Hydrogen in a spherical cavity with a screening cloud: Temple and Lehmann bounds

In atomic units, H = −½∇² − 1/r + 0.3 − 0.004r² acts in the 3D continuum region r < 5, with ψ = 0 at r = 5. The terms after the first two are the potential of a uniform cloud of charge −1 that fills the ball. Enclose E, the lowest level with ℓ = 0. Levels are counted within that sector.

Bounds, including intermediate ones, are rounded outwards (lower ones down, upper ones up). Gaps and percentages come from the printed numbers.

If E < ρ ≤ E₂, the second level, then (H − E)(H − ρ) ≥ 0. That gives Temple's E ≥ ⟨H⟩ − variance/(ρ − ⟨H⟩) whenever ⟨H⟩ < ρ. The terms 0.3 − 0.004r² are at least 0.2. Removing the wall at r = 5 lowers every level, to the Coulomb level n = 2, so E₂ ≥ −1²/(2·2²) + 0.2 = 0.07500. A share 0.8 of the kinetic energy holds −1/r above its level n = 1, −0.5/0.8. The other 0.2 sees the empty cavity, whose second level exceeds 0.7895, so E₂ ≥ 0.2·0.7895 − 0.5/0.8 + 0.2 = −0.2671. The tangent 1/r ≤ (1/8)/r² + 2 turns the empty cavity's Bessel order 1/2 into 0. That function's second positive zero exceeds 5.52, so E₂ ≥ 5.52²/50 − 2 + 0.2 ≥ −1.191. Rounding down, take ρ = 0.07.

Put r = 5x and write the radial function as f(x). On 0 < x < 1,
  Hf = [−x f″ − 2f′ − (10 − 15x + 5x³)f]/(50x).
The measure is x² dx, and f needs f(1) = 0. The first four basis functions are
  f₁ = 1 − x,  Hf₁ = −(4/25)/x + 1/2 − (3/10)x − (1/10)x² + (1/10)x³
  f₂ = x − x²,  Hf₂ = −(1/25)/x − 2/25 + ½x − (3/10)x² − (1/10)x³ + (1/10)x⁴
  f₃ = x² − x³,  Hf₃ = −3/25 + (1/25)x + ½x² − (3/10)x³ − (1/10)x⁴ + (1/10)x⁵
  f₄ = x³ − x⁴,  Hf₄ = −(6/25)x + (1/5)x² + ½x³ − (3/10)x⁴ − (1/10)x⁵ + (1/10)x⁶
i, j | ⟨fᵢ, fⱼ⟩ | ⟨fᵢ, Hfⱼ⟩ | ⟨Hfᵢ, Hfⱼ⟩
1, 1 | 1/30 | −1/1050 | 2311/630000
1, 2 | 1/60 | 3/2800 | 2543/1260000
2, 2 | 1/105 | 113/63000 | 3071/1732500
1, 3 | 1/105 | 71/63000 | 2213/1732500
2, 3 | 1/168 | 101/63000 | 23167/13860000
3, 3 | 1/252 | 131/86625 | 871999/450450000
1, 4 | 1/168 | 59/63000 | 14587/13860000
2, 4 | 1/252 | 229/173250 | 148717/90090000
3, 4 | 1/360 | 73/55440 | 627439/300300000
4, 4 | 1/495 | 241/200200 | 76541/32175000

Alone, f₁ has ⟨H⟩ = −1/35 ≈ −0.0286 and variance 0.1092. Subtracting 0.1092/0.0986 ≈ 1.11 gives E ≥ −1.14.
The 2×2 secular equation 42000ε² − 15880ε − 3023 = 0 has roots −0.13915 and 0.51725 (rounded up), so E ≤ −0.13915. Lehmann's vector, which maximizes the Temple bound, is near
  f = 3f₁ − 2f₂ = 3 − 5x + 2x²,
  Hf = −(2/5)/x + 83/50 − (19/10)x + (3/10)x² + ½x³ − (1/5)x⁴,
with ⟨H⟩ = −449/4350 ≈ −0.103 and variance 0.1044. Subtracting 0.1044/0.173 ≈ 0.603 gives E ≥ −0.706.
The 3×3 secular equation ε³ − 1.78303ε² + 0.257073ε + 0.123597 ≈ 0 has roots −0.19335, 0.40742 and 1.5690 (rounded up), so E ≤ −0.19335. Lehmann's vector is near
  f = 4f₁ − 8f₂ + 5f₃ = 4 − 12x + 13x² − 5x³,
  Hf = −(8/25)/x + 51/25 − 5x + (9/2)x² − (3/10)x³ − (13/10)x⁴ + ½x⁵,
with ⟨H⟩ = −4984/27775 ≈ −0.1794 and variance 0.07682. Subtracting 0.07682/0.2494 ≈ 0.3080 gives E ≥ −0.488.
The 4×4 secular equation ε⁴ − 4.90713ε³ + 5.41315ε² − 0.516985ε − 0.380202 ≈ 0 has roots −0.20579, 0.40545, 1.3621 and 3.3454 (rounded up), so E ≤ −0.20579. Lehmann's vector is near
  f = 9f₁ − 29f₂ + 37f₃ − 16f₄ = 9 − 38x + 66x² − 53x³ + 16x⁴,
  Hf = −(7/25)/x + 119/50 − (297/25)x + (231/10)x² − (153/10)x³ − (9/5)x⁴ + (53/10)x⁵ − (8/5)x⁶,
with ⟨H⟩ ≈ −0.1997 and variance 0.01868. Subtracting 0.01868/0.2697 ≈ 0.0693 gives E ≥ −0.2690.

More polynomials close the gap, which is given relative to Δ = E₂ − E ≈ 0.613:
functions | Ritz upper | Temple with Ritz's vector | Lehmann lower | gap/Δ | seconds
1 | 0.0 | −1.2 | −1.2 | 2.0 | 0.001
2 | −0.13 | −0.84 | −0.70 | 0.93 | 0.002
3 | −0.19 | −0.50 | −0.48 | 0.47 | 0.004
4 | −0.205 | −0.274 | −0.262 | 0.093 | 0.005
6 | −0.20736 | −0.20790 | −0.20764 | 4.6e-4 | 0.008
8 | −0.20737235 | −0.20737311 | −0.20737266 | 5.1e-7 | 0.01
11 | −0.2073723582354 | −0.2073723582377 | −0.2073723582362 | 1.3e-12 | 0.02

The lower bound that each floor gives, with four functions (the last is min Hψ/ψ for a polynomial with one node):
floor | ρ | Lehmann
free atom | 0.075 | −0.2603
shared kinetic energy | −0.2671 | no bound
inverse-square tangent | −1.191 | no bound
local energy | 0.405 | −0.2293
At ρ = 0.07, raising the lower bound from −0.262 to −0.2073723582362 closes 95.8% of the 4-function gap.

The sector's lowest level of H + gr² is concave in g, with slope ⟨r²⟩. Local-energy bounds put it above −0.204592 at g = 0.001, above −0.210182 at g = −0.001 and below −0.207372 at g = 0. The two chords give 2.780 ≤ ⟨r²⟩ ≤ 2.810.